Three proposed lower bounds for masses 3/2, 1 and 4 and charges −1, −1 and 3/2

In the 3D continuum (ħ = 1), three particles with masses 3/2, 1 and 4 and charges −1, −1 and 3/2 have
H = p₁²/3 + p₂²/2 + p₃²/8 + 1/r₁₂ − 3/(2r₁₃) − 3/(2r₂₃).
E is the bottom of the spectrum at zero total momentum.
Test these claims.
(a) With reduced masses 12/11 and 0.8, the cross term p₁·p₂ vanishes for s orbitals and the repulsion is positive, so E ≥ −27/22 − 0.9.
(b) Particle 1 has at least −27/22, and screens particle 2's attraction from 3/2 to 1/2, so E ≥ −27/22 − 0.8·(1/2)²/2.
(c) Give each attracted particle half of p₃²/8, for reduced masses 24/19 and 8/9, and drop the repulsion: E ≥ −(24/19)·(3/2)²/2 − (8/9)·(3/2)²/2.

Final and intermediate bounds are rounded outwards (lower ones down, upper ones up) unless marked otherwise, with their coefficients rounded in the safe direction and the masses around a fixed centre up. Gaps come from the printed bounds.

1. A trial state. Any state's mean energy bounds E from above. Put r₁₂ = x + y, r₁₃ = x + z, r₂₃ = y + z, with volume r₁₂r₁₃r₂₃ dx dy dz. For the weight exp(−αx − βy − γz), let Π = αβγ. In units of 1/Π³, the overlap (the integral of 1) is 2(α + β + γ)(αβ + αγ + βγ) − 4Π, and the integral of 1/r₁₂ is 2α²β² + (α + β + γ)Π. By parts, ψ = e^(−F) has ⟨p²⟩ = ⟨∇²F⟩/2. Take ψ = exp(r₁₂/2 − 11r₁₃/2 − 3r₂₃).
ψ² has (α, β, γ) = (10, 5, 17), Π = 850 and overlap 2·32·305 − 4·850 = 16120. 1/r₁₂ gives 2·50² + 27200 = 32200, 1/r₁₃ gives 2·170² + 27200 = 85000 and 1/r₂₃ gives 2·85² + 27200 = 41650.
Then p₁² gives −(1/2)·32200 + (11/2)·85000 = 451400, p₂² gives −(1/2)·32200 + 3·41650 = 108850 and p₃² gives (11/2)·85000 + 3·41650 = 592450. The kinetic energy is (1/3)·451400 + (1/2)·108850 + (1/8)·592450 = 3347375/12 and the net attraction is −32200 + (3/2)·85000 + (3/2)·41650 = 157775.
Multiplying the exponents by λ gives ⟨H⟩ ≤ 17.305λ² − 9.7875λ. At λ ≈ 0.2828, E ≤ −9.7875²/(4·17.305) ≤ −1.383.

2. A bound that holds. Since p₃² = (p₁ + p₂)² = p₁²/4 − p₂²/3 + (4/3)((3/4)p₁ + p₂)², the kinetic energy is at least that of masses 1.38 and 1.10 around a fixed centre. Without 1/r₁₂ the ground state is exp(−2.07r₁₃ − 1.65r₂₃), at −1.5525 − 1.2375 = −2.79, and the next level is 0.928125 higher. The bare ground state has ⟨r₁₂⟩ = 3/4.14 + 3/3.3 − (3·2.07² + 7·2.07·1.65 + 3·1.65²)/(2·3.72³) ≤ 1.198, so by Cauchy–Schwarz 1/r₁₂ is at least 1/1.198 times its projector. That lifts this one state and leaves the next level where it is.
E ≥ −2.79 + min(1/1.198, 0.928125) ≥ −1.956.

3. The claims.
(a) comes to −2.127 (rounded up). That's true, as E ≥ −1.956, but the argument fails. The term (1/4)p₁·p₂ takes both signs, and a correlated state can make it negative.
(b) comes to −1.328 (rounded down), and is false: the trial state lies at least 0.055 below it. By Newton's theorem 1/r₂₃ is the most that a spherical cloud can repel, so this is an upper bound.
(c) comes to −2.422 (rounded down), and is sound. The two atoms don't commute, but a sum of operators is at least the sum of their minima.

Result: −1.956 ≤ E ≤ −1.383. Relative to the trial state's total binding, 1.383, the gaps are 41.4% (Bazley) and 75.1% (claim (c)).